Using the spin of an open shell in a 2-RDM bound: 7 electrons in 6 orbitals of the radical C=C1[CH]O1

The radical C₃H₃O (SMILES C=C1[CH]O1, with its heavy atoms numbered from the left). Bond lengths in Å: C1–C2 1.31; C2–C3 1.38. We keep 7 electrons in 6 localized ROHF/6-31G orbitals of the doublet, and freeze the other 22. Filled in the mean field: 1 = σ(C2–C3), 2 = p(O), 3 = π(C1–C2). Half filled: 4 = sp(C3). Empty: 5 = π*(C1–C2), 6 = σ*(C2–C3).

H = Σ h_pq E_pq + ½ Σ (pq|rs)(E_pq E_rs − δ_qr E_ps), where E_pq = a_p†a_q + b_p†b_q, and a and b annihilate up and down electrons. Our bounds are for this finite model, defined by these rounded integrals, with h_pq = h_qp, (pq|rs) = (qp|rs) = (rs|pq) and all others zero. Repulsion integrals under 12 were replaced by their mean field. All energies are in millihartree.
h11 = −3409, h22 = −2798, h33 = −2395, h44 = −2448, h55 = −2160, h66 = −2353, h12 = 8, h13 = 6, h14 = −5, h16 = −58, h23 = −201, h24 = 14, h25 = −47, h34 = 135, h35 = 399, h45 = 45, h46 = 70, h56 = 19
(11|11) = 715, (11|22) = 342, (11|33) = 373, (11|44) = 454, (11|55) = 411, (11|66) = 655, (22|22) = 688, (22|33) = 264, (22|44) = 365, (22|55) = 295, (22|66) = 343, (33|33) = 457, (33|44) = 255, (33|55) = 464, (33|66) = 376, (44|44) = 545, (44|55) = 282, (44|66) = 462, (55|55) = 496, (55|66) = 417, (66|66) = 650
(13|13) = 21, (14|14) = 33, (15|15) = 22, (16|16) = 155, (24|24) = 56, (25|25) = 23, (34|34) = 16, (35|35) = 133, (36|36) = 13, (45|45) = 23, (46|46) = 28, (56|56) = 23
(11|23) = 32, (11|24) = −39, (11|34) = −41, (11|35) = −117, (11|45) = −28, (11|46) = −26, (22|23) = 14, (22|24) = 113, (22|25) = 75, (22|34) = −21, (22|35) = −59, (33|14) = −12, (33|16) = 76, (33|25) = −38, (33|34) = 25, (33|35) = −14, (33|45) = 27, (33|46) = −19, (44|14) = 30, (44|16) = −91, (44|23) = 24, (44|24) = −48, (44|25) = 32, (44|34) = −52, (44|35) = −44, (44|45) = −64, (55|14) = −13, (55|16) = 85, (55|25) = −36, (55|34) = 20, (55|35) = −28, (55|45) = 24, (55|46) = −20, (66|14) = −12, (66|23) = 30, (66|24) = −40, (66|34) = −37, (66|35) = −114, (66|45) = −34, (66|46) = −16
(13|14) = −16, (13|15) = −19, (13|36) = 13, (13|56) = −20, (14|16) = −20, (14|46) = −20, (14|56) = 12, (15|36) = −15, (15|56) = 20, (16|24) = 23, (16|25) = −21, (16|34) = 20, (16|35) = −41, (16|45) = 29, (16|46) = −16, (23|35) = −28, (24|25) = 18, (24|45) = 20, (34|35) = 24, (34|45) = 15, (35|45) = 19, (36|56) = −15

How cheaply can we narrow the window on the energy E of the lowest doublet, and how much comes from its spin alone? The variational 2-RDM (two-electron reduced density matrix) lower bound, or bootstrap, is a semidefinite program. Its unknowns are the one- and two-body moments (expectation values), and it minimizes ⟨H⟩ under conditions that the true state meets. The moments that it finds, the minimizer, need not be those of any state. They can be taken real, and averaged over spin rotations. For an open shell, averaging over rotations makes the program smaller but the bound weaker. We start with the sum rules ⟨N⟩ = 7, ⟨E_pq N⟩ = 7⟨E_pq⟩ and ⟨S²⟩ = ¾, and with ⟨O†O⟩ ≥ 0 for every O that removes two electrons (the P condition), adds two (Q) or moves one (G). Our plan from the start is to take the state with Sz = S in place of the average over rotations. In the first step we compare that with some cheap conditions, and then we set a target for the gap. At each later step we try further conditions, going on to larger ones, up to a limit, if none gains much. We shortlist them by their results, and from that list keep the cheapest that meets the target, or else the cheapest that gains at least half as much as the best.

For orbital 1, say, α1 = a1†a1, β1 = b1†b1, α1′ = 1 − α1, n1 = E11, m1 = 2 − n1, S1 is its spin, and s1 and d1 project on single and double occupation. A configuration lists the number of electrons in each orbital. The upper bound comes from a trial state, here the lowest doublet eigenvector, at −11920.820. Its main configurations, with their weights rounded down, are 222100 95.0%, 220120 2.8%, 022102 0.49%, 221110 0.42%, 220210 0.24%, 121111 0.17%. Numbers are computed in floating point unless they are called proved. Proved bounds are rounded outwards. Unproved energies and gains can be off by 1 in their last digit, as we round them so that they add up. Working uses the printed numbers, an expectation value given without working uses the unrounded moments, and a 0 may be a small number rounded.

Step 1. P, Q and G give −11927.308, which leaves a gap of 6.488. We show a few of the moments, rounded, in units of 10⁻⁴. We mostly pick ones that differ a lot from the trial state's, or that a test below depends on.
moment | meaning | trial state | minimizer
d6 | σ*(C2–C3) doubly occupied | 53 | 85
m1m3 | holes in σ(C2–C3) times holes in π(C1–C2) | 31 | 131
m1n5 | holes in σ(C2–C3) times electrons in π*(C1–C2) | 42 | 152
m1n6 | holes in σ(C2–C3) times electrons in σ*(C2–C3) | 255 | 364
S3·S4 | spin correlation of π(C1–C2) and sp(C3) | −17 | 38
S3·S6 | spin correlation of π(C1–C2) and σ*(C2–C3) | 3 | 12
E61 | an electron from σ(C2–C3) to σ*(C2–C3) | −14 | −3
Against the trial state, the minimizer changes the terms of H that move no electrons by +8.53. Among the others, it saves most on moving an electron from σ(C2–C3) to σ*(C2–C3) (−2.39), then two electrons from σ(C2–C3) and π(C1–C2) to π*(C1–C2) and σ*(C2–C3) (−1.99), then a pair from σ(C2–C3) to σ*(C2–C3) (−1.85).

In this step we search separately for inequalities that involve the total spin, and reserve up to two numbered tests for them, even if other kinds of test promise more. To find the other numbered tests, we scan thousands of simple inequalities and equations at the minimizer, and pick a few that it breaks, favouring short ones with a large estimated gain. For contrast, we sometimes add one that it meets.

(1) While π(C1–C2) holds one electron, the other orbitals have spin 0 or 1, to make ½ in all. Then S3·S = ½(S² + S3² − (S − S3)²) is ¾ or −¼. So S3·S ≤ ¾ s3.
⟨S3·S⟩ = ⟨¾ s3 + S1·S3 + S2·S3 + S3·S4 + S3·S5 + S3·S6⟩ = ¾(97) + (−14) + (−10) + 38 + 10 + 12 ≈ 109
⟨¾ s3 − S3·S⟩ = ¾(97) − 109 ≈ −36, which is impossible. The trial state gives 27.3. Mixing in 36/63.3 ≈ 57% of the trial state would repair it, so alone it can close at most that much of the gap.

Erdahl's T2 condition is ⟨O†O + OO†⟩ ≥ 0 for any sum O of products of a creator followed by two annihilators. The three-body terms cancel.
(2) This tests the amplitude for moving two electrons from σ(C2–C3) and π*(C1–C2) to π(C1–C2) and σ*(C2–C3) with the T2 operators u = a3†a1a6, v = b5†a6b6 and w = b6†b3a6, writing (u,v) for ⟨u†v + vu†⟩.
(u,u) = ⟨α1α3′α6 + α1′α3α6′⟩ = ⟨α1′ − α1′α3′ − α1′α6 + α3′α6⟩ = 100 − 28 − 99 + 19 = −8, which is already impossible
(v,v) = ⟨β5′α6β6 + β5α6′β6′⟩ = ⟨β5 − β5α6 − β5β6 + α6β6⟩ = 387 − 35 − 26 + 85 = 411
(w,w) = ⟨β3α6β6′ + β3′α6′β6⟩ = ⟨α6 − β3′α6 + β3′β6 − α6β6⟩ = 100 − 27 + 19 − 85 = 7
(u,v) = ⟨−a3†b6†b5a1⟩ = −79
(u,w) = ⟨a1†b6†b3a3⟩ = −3
(v,w) = 0
For O = 5u + v + w, (O,O) = 25(−8) + 411 + 7 + 10(−79) + 10(−3) + 2(0) = −602, which is impossible. The trial state gives 219.

(3) X = α4 + α5 + α6 − β2′ − β3′ − β6 takes integer values, so X(X − 1) ≥ 0.
⟨½X(X − 1)⟩ = ⟨β2′ + β3′ + β6 + β2′β3′ − β2′α4 − β2′α5 − β2′α6 + β2′β6 − β3′α4 − β3′α5 − β3′α6 + β3′β6 + α4α5 + α4α6 − α4β6 + α5α6 − α5β6 − α6β6⟩ = 24 + 393 + 100 + 4 − 16 − 19 − 7 + 8 − 238 − 361 − 27 + 19 + 187 + 47 − 50 + 26 − 35 − 85 = −30, which is impossible. The trial state gives 23.4. So alone it can close at most 30/53.4 ≈ 56% of the gap.

T1 is like T2, but for products of three annihilators. Braces limit O to some orbitals. Three sets in braces give the orbitals for each of O's three factors. Three-positivity is ⟨O†O⟩ ≥ 0 for every O with terms of degree one and three, with the three-body moments as new unknowns.
A condition's cost is its number of Lagrange multipliers: one for an equation or inequality, and r(r + 1)/2 for each spin block with r rows, which makes 2034 for P, Q and G. Its least eigenvalue is that of its matrix at the current minimizer, in the moments' units, with a row for each distinct product of operators. Its gain is the rise in the bound when we add it and solve again. Higher moments are chosen to make the least eigenvalue as large as possible, even where kept conditions share them.
Instead of averaging over rotations, we can take the member |ψ⟩ of the multiplet with Sz = S. Its up and down moments are then separate unknowns, the sum rules say that N↑ − 4, N↓ − 3 and S₊ = Σ a_p†b_p annihilate it, and each block has one change in Sz instead of one spin.
To search for good orbitals for a type of condition, we estimate the gains of many choices, solve with up to three of the most promising, and list the best. Other candidates may just take the orbitals of a numbered test. In all we solve with 17 conditions, and list 10.
condition | cost | least eigenvalue | gain
(3) alone | 1 | – | 0.051
(1) alone | 1 | – | 0.044
(1) for every choice of orbitals | 6 | – | 0.044
(2) with any coefficients | 6 | −22 | 0.236
T2 on {3,5,6}†{6}{1,3,6} | 141 | −29 | 0.704
T2 on {1,3,4,5,6}†{6}{1,5,6} | 380 | −34 | 1.437
T2 on {1,4,6} | 423 | −49 | 1.096
T1 on {4,5,6}{1,3,4,6}{1,3,5,6} | 796 | −88 | 3.399
three-positivity on {1,4,6} | 1094 | −34 | 1.200
P, Q and G for Sz = S | 5772 | – | 3.939
Taking Sz = S gains most in this table, but we put a low cap on the others' cost. Adding all of T1 instead would gain 4.960 at a cost of 2695. As planned, we take Sz = S from now on, and the gap falls to 2.549. We set a target of 0.3.

Step 2.
moment | meaning | trial state | minimizer
m1m3 | holes in σ(C2–C3) times holes in π(C1–C2) | 31 | 96
m1n5 | holes in σ(C2–C3) times electrons in π*(C1–C2) | 42 | 116
α4 − β4 | spin density of sp(C3) | 9856 | 9827
α5 − β5 | spin density of π*(C1–C2) | 60 | 76
E61² | a pair from σ(C2–C3) to σ*(C2–C3) | −1429 | −1520

The negative eigenvalues of the whole T1 matrix, over spin orbitals, add up to −477 in those units, with most weight on products of the orbitals 156 (12%), 136 (10%), 135 (8%) and 356 (8%). Those of T2 add up to −2454, led by 6†16 (4%), 1†16 (4%), 3†16 (3%) and 5†16 (3%).

(4) This tests the amplitude for moving two electrons from σ(C2–C3) and π*(C1–C2) to π(C1–C2) and σ*(C2–C3) with the T2 operators u = a3†a1a6, v = b5†a6b6 and w = b6†b5a6.
(u,u) = ⟨α1α3′α6 + α1′α3α6′⟩ = ⟨α1′ − α1′α3′ − α1′α6 + α3′α6⟩ = 83 − 11 − 83 + 12 = 1
(v,v) = ⟨β5′α6β6 + β5α6′β6′⟩ = ⟨β5 − β5α6 − β5β6 + α6β6⟩ = 346 − 30 − 20 + 71 = 367
(w,w) = ⟨β5α6β6′ + β5′α6′β6⟩ = ⟨β6 + β5α6 − β5β6 − α6β6⟩ = 84 + 30 − 20 − 71 = 23
(u,v) = ⟨−a3†b6†b5a1⟩ = −59
(u,w) = ⟨a1†b6†b5a3⟩ = 7
(v,w) = 0
For O = 6u + v − w, (O,O) = 36(1) + 367 + 23 + 12(−59) − 12(7) − 2(0) = −366, which is impossible. The trial state gives 136. So alone it can close at most 366/502 ≈ 73% of the gap.

(5) The spin of σ*(C2–C3) can't pair fully with σ(C2–C3) and π*(C1–C2) at once. They have spin j ≤ 1, and its product with a spin ½ is at least −(j + 1)/2. So S6·(S1 + S5) ≥ −s6.
⟨s6 + S1·S6 + S5·S6⟩ = 31 + (−16) + (−8) = 7, so it holds. The trial state gives 18.2.

(6) In a doublet, the spins of σ(C2–C3) and σ*(C2–C3) are correlated equally along every axis, since 3 S1z S6z − S1·S6 has spin 2, which can't couple ½ to ½.
⟨3 S1z S6z − S1·S6⟩ = ⟨−½ α1′α6 + ½ β1′α6 + ½ α1′β6 + a1†b6†b1a6 − ½ β1′β6⟩ = −½(83) + ½(74) + ½(67) + 9 − ½(83) = −3.5, which is impossible.

We can ask that a few orbitals have a positive reduced density matrix, with only the electron numbers and spins that the other orbitals can complete. Its higher moments are new unknowns, shared with any other condition on those orbitals. Spin-resolved P, Q and G count only the part of O|ψ⟩ whose spin equals its Sz = M ≥ 0. With O′ = [S₊, O] and O″ = [S₊, O′], its squared norm is ⟨O†O⟩ − ⟨O′†O′⟩/(2M + 2) + ⟨O″†O″⟩/(2(2M + 2)(2M + 3)). The quadrupole sum rules say that all two-body operators of spin 2 have zero expectation in a doublet.
We solve with 14 conditions, and list 10.
condition | cost | least eigenvalue | gain
(4) alone | 1 | – | 0.092
T2 on {1,2} | 116 | 15 | 0.000
quadrupole sum rules | 120 | – | 0.262
density matrix of {1,5,6} | 218 | – | 0.254
T2 on {3,5,6}†{6}{1,5,6} | 504 | −18 | 0.480
T1 on {1,3,5,6} | 620 | −22 | 0.956
T2 on {1,2,3,4,5}†{1,6}{1,6} | 680 | −21 | 0.754
spin-resolved Q | 786 | −17 | 0.161
spin-resolved P | 786 | −6.6 | 0.031
spin-resolved G | 3294 | −19 | 0.427
We keep T2 on {3,5,6}†{6}{1,5,6}, and the gap falls to 2.069.

Step 3.
moment | meaning | trial state | minimizer
m1n6 | holes in σ(C2–C3) times electrons in σ*(C2–C3) | 255 | 289
n5n6 | electrons in π*(C1–C2) times electrons in σ*(C2–C3) | 38 | 105
α2 − β2 | spin density of p(O) | 13 | 20
α4 − β4 | spin density of sp(C3) | 9856 | 9831
E51E63 | electrons from σ(C2–C3) to π*(C1–C2) and from π(C1–C2) to σ*(C2–C3) | 193 | 267

The negative eigenvalues of T1 add up to −406, led by 135 (9%), 136 (9%), 156 (8%) and 146 (7%). Those of T2 add up to −2062, led by 5†16 (4%), 1†16 (3%), 6†35 (3%) and 3†16 (3%).

(7) In a doublet, the spins of π(C1–C2) and π*(C1–C2) are correlated equally along every axis, since 3 S3z S5z − S3·S5 has spin 2, which can't couple ½ to ½.
⟨3 S3z S5z − S3·S5⟩ = ⟨−½ α3′α5 + ½ β3′α5 + ½ α3′β5 + a3†b5†b3a5 − ½ β3′β5⟩ = −½(338) + ½(374) + ½(302) + (−7) − ½(331) = −3.5, which is impossible.

(8) This tests the amplitude for moving a pair from π*(C1–C2) to σ*(C2–C3) with the T1 operators u = b1a6b6, v = b1b3a5, w = b1a4b4 and x = b1a5b5.
(u,u) = ⟨β1α6β6 + β1′α6′β6′⟩ = ⟨β1′ − β1′α6 − β1′β6 + α6β6⟩ = 86 − 72 − 78 + 61 = −3, which is already impossible
(v,v) = ⟨β1β3α5 + β1′β3′α5′⟩ = ⟨α5 + β1′β3′ − β1′α5 − β3′α5⟩ = 413 + 20 − 28 − 374 = 31
(w,w) = ⟨β1α4β4 + β1′α4′β4′⟩ = ⟨β1′ − β1′α4 − β1′β4 + α4β4⟩ = 86 − 67 − 23 + 44 = 40
(x,x) = ⟨β1α5β5 + β1′α5′β5′⟩ = ⟨β1′ − β1′α5 − β1′β5 + α5β5⟩ = 86 − 28 − 21 + 324 = 361
(u,v) = ⟨−a6†b6†b3a5⟩ = −4
(u,w) = ⟨a6†b6†b4a4⟩ = −8
(u,x) = ⟨a6†b6†b5a5⟩ = 29
(v,w) = ⟨−a5†b3†b4a4⟩ = 1
(v,x) = ⟨b5†b3β1′ − b5†b3α5⟩ = 0 − (−45) = 45
(w,x) = ⟨a5†b5†b4a4⟩ = 8
For O = 11u + 2v + 2w − x, (O,O) = 121(−3) + 4(31) + 4(40) + 361 + 44(−4) + 44(−8) − 22(29) + 8(1) − 4(45) − 4(8) = −1088, which is impossible. The trial state gives 280. So alone it can close at most 1088/1368 ≈ 80% of the gap.

We solve with 15 conditions, and list 10.
condition | cost | least eigenvalue | gain
(8) alone | 1 | – | 0.073
T1 on {1,3,6} | 92 | −4.8 | 0.102
T2 on {1,2} | 116 | 15 | 0.000
quadrupole sum rules | 120 | – | 0.207
density matrix of {1,5,6} | 218 | – | 0.232
T2 on {2,3,5}†{1,6}{1,6} | 252 | −8.1 | 0.197
T1 on {1,3,5,6} | 620 | −12 | 0.488
spin-resolved Q | 786 | −13 | 0.099
spin-resolved P | 786 | −5.0 | 0.018
spin-resolved G | 3294 | −14 | 0.360
We keep T1 on {1,3,5,6}, and the gap falls to 1.581.

Step 4.
moment | meaning | trial state | minimizer
m3n5 | holes in π(C1–C2) times electrons in π*(C1–C2) | 1303 | 1341
n5n6 | electrons in π*(C1–C2) times electrons in σ*(C2–C3) | 38 | 90
α3 − β3 | spin density of π(C1–C2) | 57 | 66
α4 − β4 | spin density of sp(C3) | 9856 | 9826
E61E53 | electrons from σ(C2–C3) to σ*(C2–C3) and from π(C1–C2) to π*(C1–C2) | 600 | 675
Against the trial state, the minimizer changes the terms of H that move no electrons by +2.63. Among the others, it saves most on moving two electrons from σ(C2–C3) and π(C1–C2) to π*(C1–C2) and σ*(C2–C3) (−0.70), then an electron from σ(C2–C3) to σ*(C2–C3) (−0.44), then an electron from p(O) to π*(C1–C2) (−0.40).

The negative eigenvalues of T1 add up to −304, led by 146 (10%), 135 (8%), 136 (6%) and 356 (6%). Those of T2 add up to −1558, led by 5†16 (3%), 6†35 (3%), 1†16 (3%) and 6†16 (3%).

(9) This tests the amplitude for moving an electron from p(O) to π(C1–C2) with the T1 operators u = b1b4b6, v = b2b4b5 and w = b3b4b5.
(u,u) = ⟨β1β4β6 + β1′β4′β6′⟩ = ⟨β1′ − β1′β4 − β1′β6 + β4β6⟩ = 87 − 25 − 75 + 15 = 2
(v,v) = ⟨β2β4β5 + β2′β4′β5′⟩ = ⟨β2′ − β2′β4 − β2′β5 + β4β5⟩ = 33 − 19 − 21 + 10 = 3
(w,w) = ⟨β3β4β5 + β3′β4′β5′⟩ = ⟨β3′ − β3′β4 − β3′β5 + β4β5⟩ = 404 − 84 − 328 + 10 = 2
(u,v) = ⟨b1†b6†b5b2⟩ = 5
(u,w) = ⟨b1†b6†b5b3⟩ = 3
(v,w) = ⟨−b3†b2 + b3†b2β4 + b3†b2β5⟩ = −36 + (−12) + 42 = −6
For O = u − v − w, (O,O) = 2 + 3 + 2 − 2(5) − 2(3) + 2(−6) = −21, which is impossible. The trial state gives 2.

(10) In a doublet, the spins of p(O) and π(C1–C2) are correlated equally along every axis, since S2·S3 − 3 S2z S3z has spin 2, which can't couple ½ to ½.
⟨S2·S3 − 3 S2z S3z⟩ = ⟨−½ α2′α3′ + ½ β2′α3′ + ½ α2′β3′ − a2†b3†b2a3 − ½ β2′β3′⟩ = −½(2) + ½(9) + ½(4) − 5 − ½(8) = −3.5, which is impossible.

We solve with 27 conditions, and list 12. From a long list like this one we also drop some at random, but never the best of all.
condition | cost | least eigenvalue | gain
(9) with any coefficients | 6 | −7.7 | 0.035
T2 on {1,2} | 116 | 13 | 0.000
quadrupole sum rules | 120 | – | 0.197
T1 on {1,6}{1,6}{3,4,5} | 252 | −9.4 | 0.101
T1 on {4}{5,6}{1,2,3} | 384 | −7.8 | 0.047
T2 on {2,3,4,5}†{1,6}{1,6} | 440 | −7.3 | 0.093
spin-resolved P | 786 | −4.4 | 0.017
spin-resolved Q | 786 | −12 | 0.088
density matrices of {1,3,6}, {1,4,6}, {1,5,6} and {3,4,5} | 872 | – | 0.284
T2 on {1,2,3,5}†{1,6}{1,5,6} | 2136 | −9.2 | 0.164
T1 on {1,3,4,5,6} | 2660 | −12 | 0.567
spin-resolved G | 3294 | −12 | 0.261
We keep the density matrices of {1,3,6}, {1,4,6}, {1,5,6} and {3,4,5}, and the gap falls to 1.297.

Step 5. The unit is now 10⁻⁵.
moment | meaning | trial state | minimizer
m3n5 | holes in π(C1–C2) times electrons in π*(C1–C2) | 13030 | 13313
n5n6 | electrons in π*(C1–C2) times electrons in σ*(C2–C3) | 381 | 833
α4 − β4 | spin density of sp(C3) | 98560 | 98349
α5 − β5 | spin density of π*(C1–C2) | 597 | 659
E61E53 | electrons from σ(C2–C3) to σ*(C2–C3) and from π(C1–C2) to π*(C1–C2) | 6000 | 6562

The negative eigenvalues of T1 add up to −2588, led by 135 (8%), 356 (8%), 156 (7%) and 136 (6%). Those of T2 add up to −13156, led by 6†35 (3%), 6†16 (3%), 1†16 (3%) and 5†16 (3%).

(11) This tests the amplitude for moving an electron from p(O) to π(C1–C2) with the T1 operators u = b2b4b5 and v = b3b4b5.
(u,u) = ⟨β2β4β5 + β2′β4′β5′⟩ = ⟨β2′ − β2′β4 − β2′β5 + β4β5⟩ = 319 − 187 − 192 + 119 = 59
(v,v) = ⟨β3β4β5 + β3′β4′β5′⟩ = ⟨β3′ − β3′β4 − β3′β5 + β4β5⟩ = 3947 − 772 − 3270 + 119 = 24
(u,v) = ⟨−b3†b2 + b3†b2β4 + b3†b2β5⟩ = −352 + (−123) + 404 = −71
For O = u + v, (O,O) = 59 + 24 + 2(−71) = −59, which is impossible. The trial state gives 33. So alone it can close at most 59/92 ≈ 64% of the gap.

We solve with 13 conditions, and list 11.
condition | cost | least eigenvalue | gain
(11) alone | 1 | – | 0.006
T1 on {4}{5}{2,3} | 48 | −32 | 0.007
quadrupole sum rules | 120 | – | 0.148
density matrix of {1,2,4} | 218 | – | 0.003
spin-resolved P | 786 | −19 | 0.012
spin-resolved Q | 786 | −110 | 0.075
T1 on {1,3,4,5,6} | 2660 | −112 | 0.353
spin-resolved G | 3294 | −113 | 0.216
T2 on {2,3,5,6}†{1,6}{1,4,5,6} | 5112 | −95 | 0.196
all of T1 | 8610 | −158 | 0.933
T2 on {1,3,4,5,6}†{1,6}{1,3,4,5,6} | 14600 | −132 | 0.473
We keep all of T1, and the gap falls to 0.364.

Step 6.
moment | meaning | trial state | minimizer
m1m2 | holes in σ(C2–C3) times holes in p(O) | 77 | 163
m2n6 | holes in p(O) times electrons in σ*(C2–C3) | 78 | 156
α3 − β3 | spin density of π(C1–C2) | 567 | 595
α4 − β4 | spin density of sp(C3) | 98560 | 98484
E61E53 | electrons from σ(C2–C3) to σ*(C2–C3) and from π(C1–C2) to π*(C1–C2) | 6000 | 6194

The negative eigenvalues of T2 add up to −1298, led by 1†26 (6%), 1†16 (5%), 6†16 (5%) and 2†13 (3%).

(12) In a doublet, the spins of p(O) and π*(C1–C2) are correlated equally along every axis, since 3 S2z S5z − S2·S5 has spin 2, which can't couple ½ to ½.
⟨3 S2z S5z − S2·S5⟩ = ⟨−½ α2′α5 + ½ β2′α5 + ½ α2′β5 + a2†b5†b2a5 − ½ β2′β5⟩ = −½(110) + ½(174) + ½(60) + 10 − ½(158) = −7, which is impossible.

T2′ extends T2 by letting each of its two squares add its own single annihilators, on any of the same orbitals, to O.
We solve with 12 conditions, and list 11.
condition | cost | least eigenvalue | gain
quadrupole sum rules | 120 | – | 0.034
density matrix of {1,2,4} | 218 | – | 0.000
spin-resolved Q | 786 | −18 | 0.015
spin-resolved P | 786 | −3.4 | 0.001
spin-resolved G | 3294 | −24 | 0.039
T2 on {2,3,4,5} | 8432 | −12 | 0.009
T2 on {1,3,4,5,6}†{1,6}{1,3,4,5,6} | 14600 | −11 | 0.012
T2 on {2,3,4,5,6} | 33350 | −13 | 0.018
T2 on {1,2,3,4,5,6}†{1,2,6}{1,2,3,4,6} | 35550 | −24 | 0.040
T2′ on {1,3,4,5,6} | 36960 | −30 | 0.052
all of T2 | 102132 | −52 | 0.331
The last addition has cut the gain of T2 on {1,3,4,5,6}†{1,6}{1,3,4,5,6} from 0.473 to 0.012. We keep all of T2, and the gap falls to 0.033.

That meets the target. All three spin-resolved conditions and the quadrupole sum rules, in place of our additions, would leave 1.938. Leaving out each addition in turn would lose 0.000, 0.000, 0.000, 0.000 and 0.331. So all of T1, the costliest that the target can spare, could now be dropped, which would save 8610 and leave a gap of 0.033. For comparison, P, Q and G for Sz = S would leave 0.364 with all of T1 at a cost of 8610, or 0.033 with all of T2′ at a cost of 109632.

For the conditions that we kept, the Lagrange multipliers write H as a constant plus terms with nonnegative expectation values (a sum-of-squares certificate, too long to print). Rounding them and the trial state, checking in exact arithmetic and rounding the result outwards proves −11920.853 ≤ E ≤ −11920.820.
Evaluating the certificate in the trial state shows where the remaining gap is, rounded so as to add up: 0.001 in Q, 0.012 in G and 0.020 in all of T2. The other conditions have under 0.001 each.